The Lipkin–Meshkov–Glick model with 30 fermions: bounds from sums of squares

30 fermions occupy two 30-fold levels a distance 4 apart, in the multiplet of largest quasi-spin. They have the pair-scattering term −(S₊² + S₋²)/2, an exchange term 0.5 (S_x² + S_y²) and a one-body mixing −8 S_x. On the 31 states of S = 15, with [S_x, S_y] = iS_z,
H = −0.5 S_x² + 1.5 S_y² − 8 S_x + 4 S_z.
Bound the lowest eigenvalue E.

Bounds are rounded outwards (lower ones down, upper ones up). Gaps and percentages come from the printed numbers, unless stated otherwise.

A coherent state along the unit vector n has ⟨S_x²⟩ = 217.5 n_x² + 7.5, so ⟨H⟩ = −108.75 n_x² + 326.25 n_y² − 120 n_x + 60 n_z + 7.5. At n = (√0.9676, 0, −0.18), E ≤ −226.56. At the unrounded minimum the curvatures of ⟨H⟩/S are 22.17 and 66.13, so harmonic fluctuations would lower its −226.568 by (√66.13 − √22.17)²/4, to −229.498 (uncertified). With m the projection on the unrounded best n, the states m = 14 and 13 lie 44.2 and 85.8 above m = 15, and |⟨15|H|13⟩| ≈ 15.8. Mixing m ≥ 13 gives E ≤ −229.385, m ≥ 11 gives E ≤ −229.653 and m ≥ 7 gives E ≤ −229.679.

Berezin–Lieb. H is an integral over coherent-state projectors, which resolve the identity, of a function found by S_x → 16 n_x and S_x² → 16·16.5 n_x² − 8. So E is at least that function's minimum on the sphere. The function is −132 n_x² + 396 n_y² − 128 n_x + 64 n_z − 8. Adding 198 (n² − 1) and completing squares, E ≥ −8 − 198 − 64²/66 − 32²/198 ≥ −273.24.

Real squares. Adding 0.76 times the Casimir S_x² + S_y² + S_z² = 240 gives H + 182.4 = 0.26 S_x² + 2.26 S_y² + 0.76 S_z² − 8 S_x + 4 S_z. Completing each square, E ≥ −182.4 − 4²/0.26 − 2²/0.76 ≥ −249.21. Equality would need the sharp values S_x ≈ 15.4, S_y = 0 and S_z ≈ −2.63, against ΔS_y ΔS_z ≥ |⟨S_x⟩|/2 ≈ 7.7.

Complex squares are positive too, and bring in the commutators:
A = 0.229 S_x − 0.073 iS_y − 3.366, A†A = 0.052441 S_x² + 0.005329 S_y² − 1.541628 S_x + 0.016717 S_z + 11.329956,
B = 0.729 S_z − 1.268 iS_y + 1.9635, B†B = 1.607824 S_y² + 0.531441 S_z² − 0.924372 S_x + 2.862783 S_z + 3.85533225.
With 0.729 times the Casimir,
H + 174.96 = 0.229 S_x² + 2.229 S_y² + 0.729 S_z² − 8 S_x + 4 S_z = A†A/0.229 + B†B/0.729 + r S_y² − 3.366²/0.229 − 1.9635²/0.729,
where r = 2.229 − 0.073²/0.229 − 1.268²/0.729 ≈ 0.00021 > 0. So E ≥ −174.96 − 3.366²/0.229 − 1.9635²/0.729 ≥ −229.725.

Diagonalization gives E ≤ −229.67988, which is about 3.11 below the best coherent state's −226.568. Gaps are shares of that 3.11. The ground state's unrounded moments give ⟨A†A/0.229⟩ ≈ 0.042, ⟨B†B/0.729⟩ ≈ 0.0014 and ⟨r S_y²⟩ ≈ 0.00089. The harmonic estimate is too high by 5.8%. The best sums of squares of polynomials of degree d in the spin give these bounds, beside the (uncertified) moments of their dual solutions. Each row has its own certificate, which isn't printed, so d = 1 can beat the rounded squares above.
d | operators | E ≥ | gap | ⟨S_x²⟩ | ⟨S_y²⟩ | ⟨S_z²⟩ | ⟨S_x⟩ | ⟨S_z⟩ | time
1 | 4 | −229.72330 | 1.4% | 215.77 | 4.22 | 20.01 | 14.67 | −2.69 | 30 ms
2 | 9 | −229.67990 | 0.00064% | 215.86 | 4.26 | 19.88 | 14.67 | −2.69 | 70 ms
exact | – | −229.67989 | – | 215.86 | 4.26 | 19.88 | 14.67 | −2.69 | –

For other spins, with the linear terms multiplied by S/15, the energy, that scale and each method's gap are below. The row S = 15 uses the figures above, and the others unrounded ones.
S | E ≤ | scale | Berezin–Lieb | real squares | d = 1 | d = 2
7/2 | −11.13 | 0.788 | 1403% | 564% | 4.1% | 0.14%
15/2 | −55.45 | 1.59 | 1406% | 609% | 2.5% | ≤0.01%
15 | −229.67 | 3.11 | 1401% | 628% | 1.4% | 0.00064%
30 | −934.69 | 6.16 | 1395% | 637% | 0.73% | ≤0.01%
60 | −3770.96 | 12.3 | 1392% | 641% | 0.37% | ≤0.01%